The hyperfine ground state of an organic triplet with 11 nuclei

A spin 1, S₁, has H = Σ A S₁·I (model values, MHz) with 4 × ¹H (I = 1/2, A = 30), 2 × ¹⁴N (I = 1, A = 20), 1 × ¹H (I = 1/2, A = −12) and 4 × ¹H (I = 1/2, A = −15). Bound the lowest energy E₀.

Bounds are rounded outwards (lower ones down, upper ones up), term by term in the sums for δ. Errors come from the printed bounds.

E₀ is at least the sum of the minima of H's parts, and for spins a ≤ b a dot product lies between −a(b+1) and ab. Nucleus by nucleus, E₀ ≥ −4×30×(1/2)×(1 + 1) − 2×20×1×(1 + 1) − 12×1×(1/2) − 4×15×1×(1/2) = −236.

Call the groups' total spins S₂ to S₅. A star of bonds has no sign problem, so by Perron–Frobenius the ground state has each at its largest size, K = 4×1/2 = 2 for S₂, 2×1 = 2 for S₃, 1/2 for S₄ and 4×1/2 = 2 for S₅. Lieb–Mattis gives its total spin, S = |2 + 2 − 1/2 − 2 − 1| = 1/2. The collinear state gives E₀ ≤ −1×(30×2 + 20×2 + 12×1/2 + 15×2) = −136, and group by group E₀ ≥ −30×1×(2 + 1) − 20×1×(2 + 1) − 12×1×(1/2) − 15×1×2 = −186.

Slice the couplings into nested layers, each with one coupling to a sum of spins S(…):
  10 S₁·S₂ ≥ −10×1×(2 + 1) = −30
  20 S₁·S(2,3) ≥ −20×1×(4 + 1) = −100
  −12 S₁·S₄ ≥ −12×1×(1/2) = −6
  −15 S₁·S₅ ≥ −15×1×2 = −30
So E₀ ≥ −166.

The negative couplings give at least −36, and the positive ones can be treated better. Split S₁ into 2 spins 1/2, and minimize each alone. For spin 1/2 and A > 0 the ground state has every group up and the central spin down, mixed with single flip-flops. Its energy is −ΣAK/2 − δ, where the secular equation reads δ = Σ A²K/(2ΣAK + 2δ − A). Here 2ΣAK = 200 and A²K = 30²×2 = 1800, 20²×2 = 800. The right side falls with δ, so upper and lower bounds alternate, starting from half the largest A:
  δ ≤ 15 gives δ ≥ 1800/200 + 800/210 ≥ 9 + 3.8 = 12.8
  δ ≥ 12.8 gives δ ≤ 1800/195.6 + 800/205.6 ≤ 9.21 + 3.9 = 13.11
  δ ≤ 13.11 gives δ ≥ 1800/196.22 + 800/206.22 ≥ 9.173 + 3.879 = 13.052
  δ ≥ 13.052 gives δ ≤ 1800/196.104 + 800/206.104 ≤ 9.179 + 3.882 = 13.061
So E₀ ≥ −36 − 2×(200/4 + 13.061) = −162.122.

From above, couple spins of sizes a and b to c (a ⊗ b → c), step by step. In a coupled state Sᵢ acts as gᵢS(X) (projection theorem), with g = 1 at first. Joining X to Y adds the energy G times the product S(X)·S(Y), where G = Σ A gᵢgⱼ over the bonds between them:
  Align S(1,4,5) to 7/2: g = 1/7 for spin 1/2, 2/7 for spin 1 and 4/7 for spin 2, inner bonds −12×0.5 − 15×2 = −36.
  Align S(2,3) to 4: g = 1/2.
  S(1,4,5) with S(2,3), 7/2 ⊗ 4 → 1/2: product (0.75 − 15.75 − 20)/2 = −17.5, G = 30×(2/7)×(1/2) + 20×(2/7)×(1/2) = 50/7, energy −125.
So E₀ ≤ −36 − 125 = −161, with S = 1/2.

Diagonalizing 107 states certifies −161.68 ≤ E₀ ≤ −161.67 MHz. Measured from the upper end, and relative to the 25.67 that it gains below the collinear state, the errors are 290% for nuclei, 95% for groups, 17% for layers, 1.8% for δ and 2.6% for the coupled state. At total Sᶻ = 1/2, ⟨Sᶻ⟩ ≈ −0.329 for S₁, 0.789 for S₂, 0.872 for S₃, −0.166 for S₄ and −0.665 for S₅, which add up to it apart from rounding.